Weighted cluster bounds for the Kondo–Hubbard model on a two-dimensional net with triangles, hexagons and three sites per cell at n = 8/9

Spin-½ electrons move on an infinite two-dimensional lattice with sites A, B and C in each cell. Each site i also has a localized spin ½, labelled i′. Each cell's bonds, with the far end's cell offset in brackets, are of four types:
  α: A–B, A–C, B–A(1,1), C–A(1,1)
  β: B–C
  γ: C–B(0,1)
  δ: A–A(1,1)
Coordination numbers are 6 for A, and 4 for B and C.

  H = −Σ_bonds t T_ij + Σ_sites [U d_i + J_K S_i·S_i′],

with T_ij = Σ_σ (c†_iσ c_jσ + h.c.), n_i = n_i↑ + n_i↓, d_i = n_i↑ n_i↓ and S_i the spin at i. Here t = 1, U = 4 and J_K = −8. There are n = 8/9 electrons per site, or 8/3 per cell, and e is the ground-state energy per site. How well do clusters of 2 to 5 sites, and stars, bound e from below?

Bounds are rounded outwards (lower ones down, upper ones up), and levels are rounded down unless marked “about”. Unless stated otherwise, gaps and percentages come from the printed numbers.

Single bonds. Sharing each site's terms equally among its bonds writes H − μ Σ n_i, with μ = −2.2, as a sum of two-site operators h.
  α, 4 per cell (1 = A, 2 = B): h = −T_12 − (4/3) S_1·S_1′ + (2/3) d_1 − 2 S_2·S_2′ + d_2 + (11/30) n_1 + 0.55 n_2. With N = 0 to 4 electrons the lowest levels are 0, −0.9584, −1.0845, 0.7349 and 3.5.
  β, 1 per cell (1 = B, 2 = C): h = −T_12 − 2(S_1·S_1′ + S_2·S_2′) + (d_1 + d_2) + 0.55(n_1 + n_2). The levels are 0, −0.95, −0.9514, 1.15 and 4.2.
  γ, 1 per cell (1 = C, 2 = B): the same h as β.
  δ, 1 per cell (1 = A, 2 = A): h = −T_12 − (4/3)(S_1·S_1′ + S_2·S_2′) + (2/3)(d_1 + d_2) + (11/30)(n_1 + n_2). The levels are 0, −29/30, −1.2078, 13/30 and 2.8.
A cell has ⟨Σ n_i⟩ = 8/3, so e ≥ [4 × (−1.0845) − 0.9514 − 0.9514 − 1.2078 − 2.2 × 8/3]/3 ≥ −4.4385.

Stars. Give each site its own terms, with μ = 0.5, and half of each of its bonds. Its neighbours then enter through a single orbital 2, with hopping ½√(Σt²).
  A: Σt² = 6 × 1², so h = −√1.5 T_12 − 8 S_1·S_1′ + 4 d_1 − 0.5 n_1, with lowest levels 0, −3, −3.5212, 0.25 − 0.25√145 ≥ −2.7604 and 3 for N = 0 to 4.
  B and C: Σt² = 4 × 1², so h = −T_12 − 8 S_1·S_1′ + 4 d_1 − 0.5 n_1, with lowest levels 0, −1.25 − 0.25√41 ≥ −2.8508, −3.2256, 0.25 − 0.25√137 ≥ −2.6762 and 3 for N = 0 to 4.
So e ≥ [−3.5212 + 2 × (−3.2256) + 0.5 × 8/3]/3 ≥ −2.8797.

Upper bounds come from trial states. Uncorrelated sites, filled at random so as to minimize just the on-site terms, have energy −16/9. A Fermi sea among frozen local spins (hardly any net spin) gives e ≤ −2.3841. Separate strips holding 6/7 of the bonds, in matrix-product states of bond dimension 120, give e ≤ −2.3918. A gap is the distance from a lower bound to −2.3918, relative to the energy −16/9 + 2.3918 ≈ 0.6140 gained over the uncorrelated sites.

Anderson's clusters. Averaging a ground state over the lattice's symmetries keeps its energy and gives equivalent terms equal means. The equivalent sites are B ~ C. So if a cluster operator h has the same total coefficient, for each type of term, as one cell of H − μ Σ n_i, then 3e − (8/3)μ = ⟨h⟩, which is at least the lowest level λ of h over all sectors of particle number and Sᶻ. Each bound has its own best μ, and a cluster's means refer to a mixture of the lowest states of h with the right density. Several clusters (I, II, …) may share h, and then their λ add. In equal sharing, each of them counts once for every symmetric copy that it has per cell. The table gives the lower bound on e when each total is shared equally, and when the shares are optimized. Sites are named by position, so B10 is site B of cell (1,0).
row | sites | shape | bonds | largest sector | equal weights | optimized | gap | seconds
(a) | A00 B00 C00; A00 B00 A11; A00 C00 B01 | triangle; triangle; path | 2α 1β; 2α 1δ; 1α 1γ | 56 | −3.5951 | −3.3050 | 149% | 0.4
(b) | A00 B00 C00; A00 B00 A11; B00 C00 B01 | triangle; triangle; path | 2α 1β; 2α 1δ; 1β 1γ | 56 | −3.5351 | −3.3221 | 152% | 0.4
(c) | A00 B00 C00 A11; A00 C00 B01 A11 | complete graph; triangle, one dangling site | 4α 1β 1δ; 2α 1γ 1δ | 346 | −3.0144 | −2.8407 | 73% | 1
(d) | A00 B00 C00 A11; A00 B00 C00 B01 | complete graph; triangle, one dangling site | 4α 1β 1δ; 2α 1β 1γ | 346 | −3.2178 | −2.8559 | 76% | 2
(e) | A00 B00 C00 B01 A11 | four triangles, one dangling site | 4α 1β 1γ 1δ | 2252 | −2.7758 | −2.7051 | 51% | 3

Number the sites as listed, from 1. Row (c) has bonds α 12 13 24 34, β 23, δ 14 in I and α 12 24, γ 23, δ 14 in II. Its optimized weights, at μ = 0.15, round to
  h on I = −3.23(T_12 + T_13 + T_24 + T_34)/4 − T_23 − 0.88 T_14 − 6.95(S_1·S_1′ + S_4·S_4′)/2 − 8.53(S_2·S_2′ + S_3·S_3′)/2 + 3.68(d_1 + d_4)/2 + 3.77(d_2 + d_3)/2 − 0.13(n_1 + n_4)/2 − 0.47(n_2 + n_3)/2.
  h on II = −0.77(T_12 + T_24)/2 − T_23 − 0.12 T_14 − 1.05(S_1·S_1′ + S_4·S_4′)/2 − 5.33 S_2·S_2′ − 2.14 S_3·S_3′ + 0.32(d_1 + d_4)/2 + 3.08 d_2 + 1.15 d_3 − 0.02(n_1 + n_4)/2 − 0.27 n_2 + 0.44 n_3.
With 0, 1, 2, … electrons the lowest levels are about 0.00, −3.69, −6.047, −6.090, −6.089, −4.35, −0.99, 2.53, 6.25 on I; 0.00, −2.22, −2.72, −2.832, −2.833, −2.56, −2.16, 0.24, 4.85 on II. The proved minima give e ≥ [−6.0899 − 2.8329 + 0.15 × 8/3]/3 ≥ −2.8410. A separate certificate, not shown, has less rounded coefficients, and its own minima over all particle numbers give −2.8407.

Row (e) has bonds α 12 13 25 35, β 23, γ 34, δ 15. In its certificate, at μ = 0.42, h is the sum over rows of the coefficient times the average of the operators.
operators | equal share | mean at equal shares (uncertified) | optimized coefficient, rounded
T_ij on α bonds, total −4:
  T_12, T_25 | 1/2 | 0.80 | −1.28
  T_13, T_35 | 1/2 | 0.44 | −2.72
S_i·S_i′ on B and C, total −16:
  S_2·S_2′ | 1/3 | 0.19 | −2.9
  S_3·S_3′ | 1/3 | 0.21 | −11.4
  S_4·S_4′ | 1/3 | 0.23 | −1.7
d_i on B and C, total 8:
  d_2 | 1/3 | 0.05 | 0.66
  d_3 | 1/3 | 0.08 | 5.83
  d_4 | 1/3 | 0.05 | 1.51
n_i on B and C, total −0.84:
  n_2 | 1/3 | 0.88 | 0.09
  n_3 | 1/3 | 1.01 | −1.05
  n_4 | 1/3 | 1.01 | 0.12
The terms that leave no choice add −T_23 − T_34 − T_15 − 8(S_1·S_1′ + S_5·S_5′)/2 + 4(d_1 + d_5)/2 − 0.42(n_1 + n_5)/2.
The levels are about 0.00, −5.64, −8.58, −9.194, −9.236, −9.234, −7.73, −5.50, −2.73, 1.06, 9.48. The proved minimum gives e ≥ [−9.2358 + 0.42 × 8/3]/3 ≥ −2.7053. A separate certificate with less rounded coefficients gives −2.7051. Equal weights let ⟨T_12⟩ exceed ⟨T_13⟩ by 0.36, and the optimum brings both to about 0.53.

Reweighting (e) gains 0.0707, or 18% of its gap at equal weights. By the unrounded bounds of separate runs, reweighting only S_i·S_i′ gives 43% of that gain, only T_ij gives 16%, only n_i gives 15% and only d_i gives 10%. Reweighting all but S_i·S_i′ gives 92%, all but T_ij gives 55%, all but n_i gives 97% and all but d_i gives 90%.

The gap 0.3133 of (e) splits among the terms of H by the difference of their uncertified means:
term | coefficient per site | mean in the bound | in the best trial state | part of the gap
T_ij on α bonds | −4/3 | 0.5331 | 0.4528 | 0.1071
T_ij on β bonds | −1/3 | 0.2153 | 0.3692 | −0.0513
T_ij on γ bonds | −1/3 | 0.7547 | 0.0000 | 0.2516
T_ij on δ bonds | −1/3 | 1.0179 | 0.5384 | 0.1598
S_i·S_i′ on A | −8/3 | 0.1585 | 0.1673 | −0.0235
d_i on A | 4/3 | 0.0487 | 0.0416 | −0.0095
S_i·S_i′ on B and C | −16/3 | 0.2087 | 0.2199 | −0.0597
d_i on B and C | 8/3 | 0.0522 | 0.0292 | −0.0613
These approximate parts add up to 0.3132.

Result: −2.7051 ≤ e ≤ −2.3918, a gap of 51%. The lower bound comes from the separate certificate for row (e). The best mean-field energy found, −2.3841, is too high by 0.0077 to 0.3210.